The octupole polarizability of a Coulomb well with a repulsive 1/r² core, in two dimensions

One particle moves in the 2D continuum with H = −½∇² + V and V = 2/r² − 5/(2r). The positive function ψ = r² exp(−r) solves Hψ = Eψ with E = −1/2, and so is the ground state. For W = r³ cos 3φ, bound α = 2⟨Wψ|(H − E)⁻¹|Wψ⟩/⟨ψ|ψ⟩ from both sides, using only averages in ψ. Bounds are rounded outwards. Widths are taken from the printed bounds; other table entries, intermediate steps and diagnostics use unrounded values.

As an exception, percentages come from the printed numbers.

The density ψ² has ⟨r⁴⟩ = 189, ⟨r⁵⟩ = 945, ⟨r⁶⟩ = 10395/2, ⟨r⁷⟩ = 31185 and ⟨r⁸⟩ = 405405/2. With u = rψ′/ψ, ⟨u²r⁴⟩ = 4347/2, ⟨u²r⁵⟩ = 14175 and ⟨u²r⁶⟩ = 197505/2, and by parts ⟨2urᵏ⟩ = −(k + 2)⟨rᵏ⟩. The angular factor Y = cos 3φ has mean square 1/2, and −r²∇²Y = 9Y.

For a trial response Fψ, the energy above E is ½⟨|∇F|²⟩, so Hylleraas's principle reads α ≥ ⟨4FW − |∇F|²⟩. With F = f(r)Y this is (1/2)⟨4fr³ − f′² − 9f²/r²⟩. The best multiple of r³ gives Kirkwood's α ≥ (1/2)×10395²/3402 = 63525/4 ≈ 15880. Adding r⁴ gives the matrix [3402, 19845; 19845, 259875/2] and source v = (10395, 62370), so f = 253r³/108 + 11r⁴/90 and α ≥ (1/2)×(127897/4) = 127897/8 ≈ 15987.

From above, take any flow J that carries the induced charge, −∇·(ψ²J) = 2ψ²W. Then ⟨4FW − |∇F|²⟩ = ⟨|J|² − |J − ∇F|²⟩, so α ≤ ⟨|J|²⟩ (Thomson's principle), with no need for a gap. For J = aY r̂ + br∇Y, any a(r) fixes 9b = 2r⁴ + ra′ + (1 + 2u)a, and α ≤ (1/2)⟨a² + 9b²⟩. A purely angular flow gives α ≤ (2/9)⟨r⁸⟩ = 45045. For a = cr², the bound is (1/18)[810810 − 2×51975c + Bc²], with B = 4×(4347/2) − 18×189 = 5292. At c = 275/28 it is α ≤ 133485/8 ≈ 16690. Two terms have B = [5292, 30240; 30240, 384615/2] and the source 5v, so a = 6325r²/1156 + 220r³/289 and α ≤ 37125165/2312 ≈ 16058.

With n terms on each side (powers 3, 4, 2, 5, … in f, and one lower in a):
n | ms | α ≥ | α ≤ | width/α
1 | 0.6 | 15880 | 16690 | 5.1%
2 | 2 | 15987 | 16058 | 0.44%
3 | 3 | 16035.37 | 16035.69 | 0.0020%
4 | 4 | 16035.52 | 16035.64 | 0.00075%
6 | 10 | 16035.598 | 16035.619 | 0.00013%
8 | 15 | 16035.6103 | 16035.6155 | 3.2×10⁻⁵%
12 | 37 | 16035.61385 | 16035.61446 | 3.8×10⁻⁶%

Before rounding, the width is exactly ⟨|J − ∇F|²⟩. The flow accounts for 81% of it at n = 1 and 32% at n = 2. Kirkwood's value, 63525/4, is 0.96% too low. Read backwards with the last row, Unsöld's α ≤ 2⟨W²⟩/Δ limits the gap Δ from E to this channel's spectrum to at most 0.3242. The continuum is 1/2 above E, so the channel holds a bound state.